Weighted clusters for the spin-1/2 Heisenberg model in a field on the pendant-spin triakis triangular lattice, J = (1, 1, 1, 1), h = 0.6

Spins 1/2 sit on the infinite triakis triangular lattice with one extra site hanging from every site. Its 2D cell has six sites (A, B1, B2, C, D1, D2), and A(1,0) is A shifted by (1,0) cells. Each cell's twelve bonds form four symmetry classes:
class 1, J₁ = 1: A–A(1,0), A–A(0,1), A–A(1,−1) (making a connected net)
class 2, J₂ = 1: A–B1, A–B1(−1,0), A–B1(0,−1), A–B2, A–B2(1,0), A–B2(0,1) (making a connected net)
class 3, J₃ = 1: A–C (to the pendant sites, making dimers)
class 4, J₄ = 1: B1–D1, B2–D2 (to the pendant sites, making dimers)
H = Σ J Sᵢ·Sⱼ − h Σ Sᶻᵢ counts each bond once, with h = 0.6 and ħ = 1. Bound the ground-state energy per site, e.

Bounds are rounded outwards (lower ones down, upper ones up), and the levels in the term-by-term sum down. Unless stated otherwise, gaps and percentages come from the printed numbers.

Let c₁, c₂, c₃, c₄ be the means of ⟨S·S⟩ over each class and m(A), m(B), m(C), m(D) those of ⟨Sᶻ⟩ over each letter's sites. Then e = 0.5 c₁ + c₂ + (1/6)c₃ + (1/3)c₄ − 0.1 m(A) − 0.2 m(B) − 0.1 m(C) − 0.2 m(D). Let each bond take the field (3/65)|J| from an A site, 0.15 |J| from a B site, 0.6 |J| from a C site and 0.6 |J| from a D site. One bond splits by its total Sᶻ, with levels −0.75, 0.25, 53/260, 77/260 in class 1; −0.25 ± √(0.5² + (27/520)²), 79/520, 181/520 in class 2; −0.25 ± √(0.5² + (18/65)²), −19/260, 149/260 in class 3; −0.25 ± √0.300625, −0.125, 0.625 in class 4. Term by term, e ≥ −(1/2) × 0.75 − 0.7527 − (1/6) × 0.8216 − (1/3) × 0.7983 > −1.5308.

Any state bounds e from above. These repeat a unit along the given cell vectors, perhaps with commuting or disjoint gates on top, so that interval arithmetic can evaluate them on the infinite lattice.
optimized unit | repeated by | e ≤
twelve unentangled spins | (1,0) (1,−2) | −0.3477
twelve spins with 24 commuting gates exp(−iθSᶻSᶻ), one a bond, in local axes | (1,0) (1,−2) | −0.4484
one 12-site cluster | (1,0) (1,−2) | −0.4429
one 16-site and two 1-site clusters joined by two 4-site and one 2-site gate | (1,1) (1,−2) | −0.4593

For Anderson's cluster bound, spread one cell's total couplings, 3 for c₁, 6 for c₂, 1 for c₃, 2 for c₄, −0.6 for m(A), −1.2 for m(B), −0.6 for m(C) and −1.2 for m(D), over the matching terms in a cluster, to make an operator W. Averaged over its symmetry copies, ⟨W⟩ = 6e in the ground state, so e ≥ λ/6 for its lowest eigenvalue λ. The weights can be tuned, and other terms added with weights that cancel over equivalent places, since neither changes that average. These are five of 12 clusters tried with tuned weights, each the best trade-off of bound and simplicity in its size range, except IV, picked as a weaker contrast:
I, a class-2 bond with six of its 13 neighbours: A, B1, C, D1, A(1,0), A(0,1), B2(1,0), B2(0,1)
II, a class-2 bond with eight of its 13 neighbours: A, B1, C, D1, A(1,0), A(0,1), B2(1,0), B2(0,1), A(1,−1), A(−1,1)
III, B1 with its four neighbours and six further sites: B1, D1, A, A(1,0), A(0,1), B2(1,0), B2(0,1), B2(1,1), C, C(1,0), C(0,1)
IV, B1 with its four neighbours and six further sites: B1, D1, A, A(1,0), A(0,1), A(1,1), A(1,−1), A(−1,1), C(1,1), C(1,−1), C(−1,1)
V, a class-2 bond with twelve of its 13 neighbours: A, B1, C, A(1,0), A(0,1), B2(1,0), B2(0,1), A(1,−1), A(−1,1), A(−1,0), A(0,−1), B1(−1,0), B1(0,−1), D1

The table has certified lower bounds on e, with the number of free weights in brackets. The gap is from a row's best bound to the best trial state's energy, relative to that energy's magnitude, 0.4593.
cluster | sites | bonds by class | equal weights | tuned weights | added pair terms | added three-site terms | gap | seconds
I | 8 | 3+7+1+1 | −0.6940 | −0.5575 (6) | −0.5530 (18) | −0.5463 (57) | 19% | 1
II | 10 | 7+9+1+1 | −0.6546 | −0.5429 (10) | −0.5386 (32) | −0.5310 (125) | 16% | 10
III | 11 | 3+9+3+1 | −0.6403 | −0.5474 (2) | −0.5430 (6) | −0.5369 (22) | 17% | 2
IV | 11 | 9+3+3+1 | −0.7281 | −0.6066 (2) | −0.6065 (4) | −0.6057 (8) | 32% | 1
V | 14 | 12+15+1+1 | −0.7025 | −0.5293 (18) | −0.5210 (82) | not run | 13% | 59
On V, tuned weights close 71% of the gap from −0.7025 and added pair terms 3.4%. The 10 sites of II beat the 11 of IV by 0.0747.

Number the sites of II from 1 to 10. Each row's terms share its weight evenly.
for | terms | equal weight | mean in a ground state of that W | tuned weight
c₁ | 1–5, 1–6 | 6/7 | −0.028 | 1.81
c₁ | 1–9, 1–10 | 6/7 | −0.063 | 0.59
c₁ | 5–6 | 3/7 | −0.313 | 0.45
c₁ | 5–9, 6–10 | 6/7 | −0.319 | 0.15
c₂ | 1–2 | 2/3 | −0.009 | 1.81
c₂ | 1–7, 1–8 | 4/3 | −0.244 | 1.09
c₂ | 2–5, 2–6 | 4/3 | −0.093 | 2.44
c₂ | 5–7, 6–8 | 4/3 | −0.147 | 0.39
c₂ | 7–9, 8–10 | 4/3 | −0.212 | 0.27
c₃ | 1–3 | 1 | −0.520 | 1
c₄ | 2–4 | 2 | −0.687 | 2
m(A) | 1 | −0.12 | −0.282 | −0.57
m(A) | 5, 6 | −0.24 | 0.095 | 0.01
m(A) | 9, 10 | −0.24 | 0.054 | −0.04
m(B) | 2 | −0.4 | −0.158 | −1.15
m(B) | 7, 8 | −0.8 | 0.296 | −0.05
m(C) | 3 | −0.6 | 0.368 | −0.6
m(D) | 4 | −1.2 | 0.181 | −1.2
Equal weights let c₂ be −0.244 on 1–7 but −0.009 on the equivalent 1–2. Tuning gives these two terms the weights 0.55 and 1.8, and both means become −0.225 in a mixture of the tuned W's lowest states. For total Sᶻ = −1, 0, 1, 2, 3, W's lowest levels are −3.1993, −3.2579, −3.2589, −3.2496, −3.2335, and no other sector goes below the least of them. With these rounded weights, interval Cholesky factorization proves W ≥ −3.2589, so e ≥ −0.5432. The table's −0.5429 comes from a separate certificate, with the weights tuned to seven decimals.

That optimum still tells apart operators that the lattice makes equivalent. Added terms equalize the sets (a), (b) and (c) in turn, each the best of up to four tried, using three of the 22 further free weights.
set | added terms | mean just before its turn | weight
(a) | Sᶻ₁Sᶻ₄ | 0.032 | 0.355
(a) | Sᶻ₄Sᶻ₅, Sᶻ₄Sᶻ₆ | −0.011 | −0.355
(b) | SˣSˣ + SʸSʸ on 2–3 | 0.076 | −0.321
(b) | SˣSˣ + SʸSʸ on 3–7, 3–8 | 0.126 | 0.321
(c) | SˣSˣ + SʸSʸ on 3–5, 3–6 | 0.019 | −0.147
(c) | SˣSˣ + SʸSʸ on 3–9, 3–10 | 0.084 | 0.147
The 18 earlier weights are now 1.765, 0.596, 0.475, 0.164, 1.751, 1.103, 2.523, 0.379, 0.244, 1, 2, −0.696, 0.142, −0.046, −1.142, −0.058, −0.6, −1.2. With this rounding, W ≥ −3.2384, so e ≥ −0.5398, a gain of 0.0034. With unrounded weights, the three steps bring 46%, 28% and 26% of the gain. The table's −0.5386 comes from a separate certificate, with all 32 free weights tuned to seven decimals.

The best lower bound is the table's entry for V with added pair terms, whose certificate isn't printed. So −0.5210 ≤ e ≤ −0.4593, which is 0.1116 to 0.1733 below the unentangled state's −0.3477.
uncertified mean | optimum of cluster V | best trial state | difference × coefficient in e
c₁ | −0.0645 | 0.0809 | 0.0727
c₂ | −0.1986 | −0.2232 | −0.0246
c₃ | −0.3002 | −0.3857 | −0.0143
c₄ | −0.4960 | −0.3861 | 0.0366
m(A) | 0.0161 | −0.0335 | 0.0050
m(B) | −0.0067 | 0.0640 | −0.0141
m(C) | 0.3406 | 0.2912 | 0.0049
m(D) | 0.2016 | 0.2253 | −0.0047
The last column adds up to 0.0615, which differs from cluster V's gap of 0.0617 owing to rounding.

Retuning cluster II, without added terms, at other values of h gives these bounds, beside some of its uncertified means:
h | e ≥ | m(A) | m(B) | m(C) | m(D)
0 | −0.5077 | 0.00 | 0.00 | 0.00 | 0.00
0.2 | −0.5108 | 0.02 | −0.03 | 0.05 | 0.09
0.4 | −0.5214 | 0.02 | −0.03 | 0.19 | 0.16
0.8 | −0.5778 | −0.01 | 0.06 | 0.42 | 0.35
1 | −0.6242 | −0.06 | 0.17 | 0.44 | 0.41
1.4 | −0.7412 | −0.14 | 0.34 | 0.45 | 0.47
Used as a trial state at another h, the original ground state has energy e + (−(1/6)m(A) − (1/3)m(B) − (1/6)m(C) − (1/3)m(D))(h − 0.6), which can't be below that row's bound. Since e ≤ −0.4593, h = 1.4 gives (1/6)m(A) + (1/3)m(B) + (1/6)m(C) + (1/3)m(D) ≤ (−0.7412 + 0.4593)/(−0.8) ≤ 0.353 and h = 0 gives (1/6)m(A) + (1/3)m(B) + (1/6)m(C) + (1/3)m(D) ≥ (−0.5077 + 0.4593)/0.6 ≥ −0.081.